The order of the levels of the smeared Cornell potential for strangeonium

In the continuum in three dimensions, H = −2∇² + V(r), in GeV and GeV⁻¹, for two quarks of mass 0.5, with V(r) = −0.6 erf(0.5r)/r + 0.18r. A level's label starts with its number of radial nodes plus one. In what order do the lowest levels come, and how short a proof does each step have?

Bounds are rounded outwards (lower ones down, upper ones up), and each staircase's heights away from the curve that it bounds, sometimes with an extra margin. Gaps between levels come from the printed numbers.

At a fixed energy ε, the reduced radial function obeys w″ = Qw, with Q = ℓ(ℓ + 1)/r² + 0.5(V − ε). By Sturm's theorem its zeros count the sector's levels below ε, and raising Q can only remove zeros. So a staircase above Q can prove that one level is below ε, and a staircase below Q that the next is above. The table lists consecutive levels from a validated integration, with the running number of states, not counting spin. It then gives the uncertified kinetic energy, the gap to the next level, between the middles of their intervals and relative to the lower one's kinetic energy, a separating ε, and the fewest steps found for the two staircases, with at most 60 each and round radii.

level | E between | states | ⟨T⟩ | gap | ε | steps
1s | 0.7490 and 0.7491 | 1 | 0.357 | 130% | 1 | 5 + 2
1p | 1.2141 and 1.2142 | 4 | 0.492 | 61% | 1.4 | 8 + 9
2s | 1.5150 and 1.5151 | 5 | 0.578 | 15% | 1.56 | 25 + 17
1d | 1.6011 and 1.6012 | 10 | 0.604 | 42% | 1.7 | 11 + 7
2p | 1.8560 and 1.8561 | 13 | 0.685 | 13% | 1.9 | 38 + 14
1f | 1.9422 and 1.9423 | 20 | 0.706 | 25% | 2.03 | 11 + 17
3s | 2.1161 and 2.1162 | 21 | 0.765 | 7.4% | – | none found
2d | 2.1725 and 2.1726 | 26 | 0.782 | 10% | 2.23 | 27 + 26
1g | 2.2531 and 2.2532 | 35 | 0.801 | – | – | –

Two of these pairs of staircases are written out below. On a step of height ±k², let a be k times its length. Then y = w′/w becomes k(y + k tanh a)/(k + y tanh a) for +k², and k(y − k tan a)/(k + y tan a) for −k². w starts at zero, and the last step adds a zero if it's entered with y < −k. A wall is an infinitely high step, which starts w at zero or ends the count. Each row gives the radius where a step ends, its height (proved in interval arithmetic), a, the new y and the zeros so far. The proof itself uses unrounded a and y.

For 1d < 1.7, Q = 6/r² − 0.85 + 0.09r − 0.3 erf(0.5r)/r, and a staircase above Q must give at least one zero:
r | height | a | y | zeros
1.55 | wall | – | ∞ | 0
2.45 | 1.647 | 1.155 | 1.566 | 0
3.2 | 0.258 | 0.3810 | 0.8255 | 0
4 | −0.067 | 0.2071 | 0.4617 | 0
6.1 | −0.188 | 0.9105 | −0.04075 | 0
7 | −0.14 | 0.3367 | −0.1785 | 0
7.9 | −0.08 | 0.2546 | −0.3017 | 0
9 | 0.001 | 0.03479 | −0.4498 | 0
10.5 | 0.121 | 0.5218 | −0.7441 | 0
14.5 | 0.463 | 2.722 | 0.8261 | 1
∞ | wall | – | – | 1

For 2p > 1.7, Q = 2/r² − 0.85 + 0.09r − 0.3 erf(0.5r)/r, and a staircase below Q must give at most one zero:
r | height | a | y | zeros
1.4 | 0.151 | 0.5440 | 0.7834 | 0
6.1 | −0.459 | 3.184 | 0.7190 | 1
7.3 | −0.297 | 0.6540 | 0.1498 | 1
8.4 | −0.197 | 0.4882 | −0.07287 | 1
9.5 | −0.102 | 0.3513 | −0.2073 | 1
11 | −0.005 | 0.1061 | −0.3122 | 1
∞ | 0.129 | – | k ≈ 0.3592 | 1

For 1f < 2.03, Q = 12/r² − 1.015 + 0.09r − 0.3 erf(0.5r)/r, and a staircase above Q must give at least one zero:
r | height | a | y | zeros
2.45 | wall | – | ∞ | 0
3.6 | 1.093 | 1.202 | 1.253 | 0
4.5 | 0.153 | 0.3520 | 0.6649 | 0
5.4 | −0.083 | 0.2593 | 0.3650 | 0
7.3 | −0.173 | 0.7903 | −0.02914 | 0
8.2 | −0.135 | 0.3307 | −0.1596 | 0
9.1 | −0.084 | 0.2608 | −0.2778 | 0
10 | −0.024 | 0.1394 | −0.4003 | 0
11.5 | 0.085 | 0.4373 | −0.6444 | 0
15 | 0.369 | 2.126 | 1.740 | 1
∞ | wall | – | – | 1

For 3s > 2.03, Q = −1.015 + 0.09r − 0.3 erf(0.5r)/r, and a staircase below Q must give at most two zeros:
r | height | a | y | zeros
0.94 | −1.19 | 1.025 | 0.6619 | 0
1.7 | −1.09 | 0.7935 | −0.2427 | 0
3.6 | −1 | 1.900 | 1.569 | 1
4.4 | −0.78 | 0.7065 | 0.3241 | 1
5.2 | −0.69 | 0.6645 | −0.2502 | 1
7.3 | −0.61 | 1.640 | 1.959 | 2
8.1 | −0.4 | 0.5060 | 0.5922 | 2
8.8 | −0.33 | 0.4021 | 0.2419 | 2
9.2 | −0.26 | 0.2040 | 0.1242 | 2
9.9 | −0.22 | 0.3283 | −0.03264 | 2
10.5 | −0.16 | 0.2400 | −0.1332 | 2
11 | −0.1 | 0.1581 | −0.1968 | 2
11.5 | −0.06 | 0.1225 | −0.2519 | 2
12.5 | −0.01 | 0.1000 | −0.3505 | 2
13.5 | 0.08 | 0.2828 | −0.4139 | 2
17.5 | 0.17 | 1.649 | −0.4571 | 2
∞ | 0.54 | – | k ≈ 0.7348 | 2